Cluster expansion of a lattice gas on the square bilayer: how to share the energy among clusters

The infinite square bilayer consists of the integer points (x, y, z) with z = 0 or 1, with metric R² = x² + y² + z². Each site has an occupation n = 0 or 1, and H = Σ V nᵢnⱼ + Σ W nᵢnⱼnₖ − Σ μ nᵢ, counting each pair once, with couplings labelled by symmetry class. W acts on every image of the right triangle (0,0,0), (1,0,0), (0,0,1) (4 per site).

class | R² | example | pairs per site
1 | 1 | (0,0,0) to (1,0,0), Δz = 0 | 2
1′ | 1 | (0,0,0) to (0,0,1), Δz = ±1 | 1/2
2′ | 2 | (0,0,0) to (1,1,0), Δz = 0 | 2

Bound the ground-state energy per site, E₀, for (V₁, V₁′, V₂′, W, μ) = (6, 6, 1, −1, 3), (4, 1, 3, 2, 27) and (3, −3, 2, 1, 19).

With spatial averages θ = ⟨n⟩, P = ⟨nᵢnⱼ⟩ and T = ⟨nᵢnⱼnₖ⟩, the energy per site is E = 2V₁P₁ + (1/2)V₁′P₁′ + 2V₂′P₂′ + 4WT − μθ. If a cluster's energy ε averages to E over its symmetry images, then E₀ ≥ min ε. Equal shares divide each coefficient by the number of such terms in the cluster. Optimized shares, from a linear program, move weight between terms that are congruent under the lattice's symmetries. Consistent marginals also allow differences of congruent products that are not in H, which average to zero too. Every bound is checked exactly on all states. The clusters need not be nested, and a site's letter also stands for its value.

sites | cluster | terms in θ, P₁, P₁′, P₂′, T | states up to symmetry
6 | a (0,−1,0), b (−1,0,0), c (0,0,0), d (1,0,0), e (0,1,0), f (0,0,1) | 6, 4, 1, 4, 4 | 24
8 | a (0,0,0), b (1,0,0), c (0,1,0), d (1,1,0), e (0,0,1), f (1,0,1), g (0,1,1), k (1,1,1) | 8, 8, 4, 4, 16 | 34
10 | a (0,−1,0), b (−1,0,0), c (0,0,0), d (1,0,0), e (0,1,0), f (0,−1,1), g (−1,0,1), k (0,0,1), l (1,0,1), m (0,1,1) | 10, 8, 5, 8, 16 | 123
12 | a (0,0,0), b (1,0,0), c (2,0,0), d (0,1,0), e (1,1,0), f (2,1,0), g (0,0,1), k (1,0,1), l (2,0,1), m (0,1,1), o (1,1,1), p (2,1,1) | 12, 14, 6, 8, 28 | 592

The 8-site cluster can be checked by hand. The table below lists its states up to symmetry, with their sums of the terms in θ, P₁, P₁′, P₂′, T, and their energies.
For (6, 6, 1, −1, 3), equal shares for (θ, P₁, P₁′, P₂′, T) are (−3/8, 3/2, 3/4, 1/2, −1/4), which gives ε₁ ≥ −3/4.
For (4, 1, 3, 2, 27), equal shares are (−27/8, 1, 1/8, 3/2, 1/2), which gives ε₂ ≥ −23/2.
For (3, −3, 2, 1, 19), equal shares are (−19/8, 3/4, −3/8, 1, 1/4), which gives ε₃ ≥ −9.

abcdefgk | sums of its terms | 8ε₁ | 8ε₂ | 8ε₃
00000000 | 0, 0, 0, 0, 0 | 0 | 0 | 0
00000001 | 1, 0, 0, 0, 0 | −3 | −27 | −19
00000011 | 2, 1, 0, 0, 0 | 6 | −46 | −32
00000110 | 2, 0, 0, 1, 0 | −2 | −42 | −30
00000111 | 3, 2, 0, 1, 0 | 19 | −53 | −37
00001111 | 4, 4, 0, 2, 0 | 44 | −52 | −36
00010001 | 2, 0, 1, 0, 0 | 0 | −53 | −41
00010010 | 2, 0, 0, 0, 0 | −6 | −54 | −38
00010011 | 3, 1, 1, 0, 1 | 7 | −68 | −52
00010110 | 3, 0, 0, 1, 0 | −5 | −69 | −49
00010111 | 4, 2, 1, 1, 2 | 18 | −71 | −55
00011000 | 2, 0, 0, 0, 0 | −6 | −54 | −38
00011001 | 3, 0, 1, 1, 0 | 1 | −68 | −52
00011010 | 3, 1, 0, 0, 0 | 3 | −73 | −51
00011011 | 4, 2, 1, 1, 1 | 20 | −75 | −57
00011110 | 4, 2, 0, 1, 0 | 16 | −80 | −56
00011111 | 5, 4, 1, 2, 2 | 43 | −70 | −54
00110011 | 4, 2, 2, 0, 4 | 16 | −74 | −62
00110101 | 4, 2, 1, 0, 2 | 14 | −83 | −63
00110110 | 4, 1, 1, 1, 1 | 8 | −83 | −63
00110111 | 5, 3, 2, 1, 5 | 27 | −77 | −65
00111100 | 4, 2, 0, 0, 0 | 12 | −92 | −64
00111101 | 5, 3, 1, 1, 2 | 27 | −90 | −68
00111111 | 6, 5, 2, 2, 6 | 50 | −72 | −62
01100110 | 4, 0, 2, 2, 0 | 8 | −82 | −66
01100111 | 5, 2, 2, 2, 2 | 25 | −85 | −69
01101001 | 4, 0, 0, 2, 0 | −4 | −84 | −60
01101011 | 5, 2, 1, 2, 2 | 19 | −86 | −66
01101111 | 6, 4, 2, 3, 4 | 46 | −76 | −64
01110111 | 6, 4, 3, 2, 8 | 40 | −71 | −67
01111011 | 6, 4, 2, 2, 6 | 38 | −80 | −68
01111110 | 6, 4, 2, 2, 4 | 42 | −88 | −72
01111111 | 7, 6, 3, 3, 10 | 61 | −62 | −62
11111111 | 8, 8, 4, 4, 16 | 80 | −36 | −52

For (6, 6, 1, −1, 3), take particles only at (0,0,0), (1,0,1), with periods (2,0,0), (0,2,0) (8-site cell). Its moments (θ, P₁, P₁′, P₂′, T) are (1/4, 0, 0, 0, 0), so E₀ ≤ −3/4. The table gives a lowest state of each cluster under equal shares, and its lower bounds. Gaps, in brackets, are relative to the ordering energy (a uniformly random configuration’s energy minus this one’s), 9/4 + 3/4 = 3. Consistent marginals gain nothing over optimized shares on these clusters. An entry “same” repeats the bound to its left.

sites | lowest state | equal | optimized
6 | 010101 | −3/2 (25%) | −1 (8.3%)
8 | 00010010 | −3/4 | same
10 | 0101010001 | −6/5 (15%) | −1 (8.3%)
12 | 000101101000 | −1 (8.3%) | −3/4

So E₀ = −3/4. On 6 sites equal shares pick 010101, which, averaged over the cluster's symmetries, gives ⟨c⟩ = 0 but ⟨f⟩ = 1, although these are congruent.

For (4, 1, 3, 2, 27), take particles only where y + z ≡ 0 mod 2 (4-site cell). Its moments are (1/2, 1/4, 0, 0, 0), so E₀ ≤ −23/2. Gaps, in brackets, are relative to the ordering energy, −71/8 + 23/2 = 21/8. Consistent marginals gain nothing over optimized shares on these clusters.

sites | lowest state | equal | optimized
6 | 110111 | −33/2 (190%) | −121/10 (23%)
8 | 00111100 | −23/2 | same
10 | 1101111011 | −76/5 (141%) | −71/6 (13%)
12 | 101101101101 | −275/21 (61%) | −23/2

So E₀ = −23/2.

For (3, −3, 2, 1, 19), take vacancies only at (0,0,0), (1,1,1), with periods (2,0,0), (0,2,0) (8-site cell). Its moments are (3/4, 1/2, 1/2, 1/2, 1/4), so E₀ ≤ −9. Gaps, in brackets, are relative to the ordering energy, −55/8 + 9 = 17/8. Consistent marginals gain nothing over optimized shares on these clusters.

sites | lowest state | equal | optimized
6 | 110111 | −71/6 (133%) | −55/6 (7.8%)
8 | 01111110 | −9 | same
10 | 1101111011 | −62/5 (160%) | −55/6 (7.8%)
12 | 101101101101 | −227/21 (85%) | −9

So E₀ = −9.

The linear programs for the two largest clusters took 0.06 s on 10 sites and 0.3 s on 12 sites.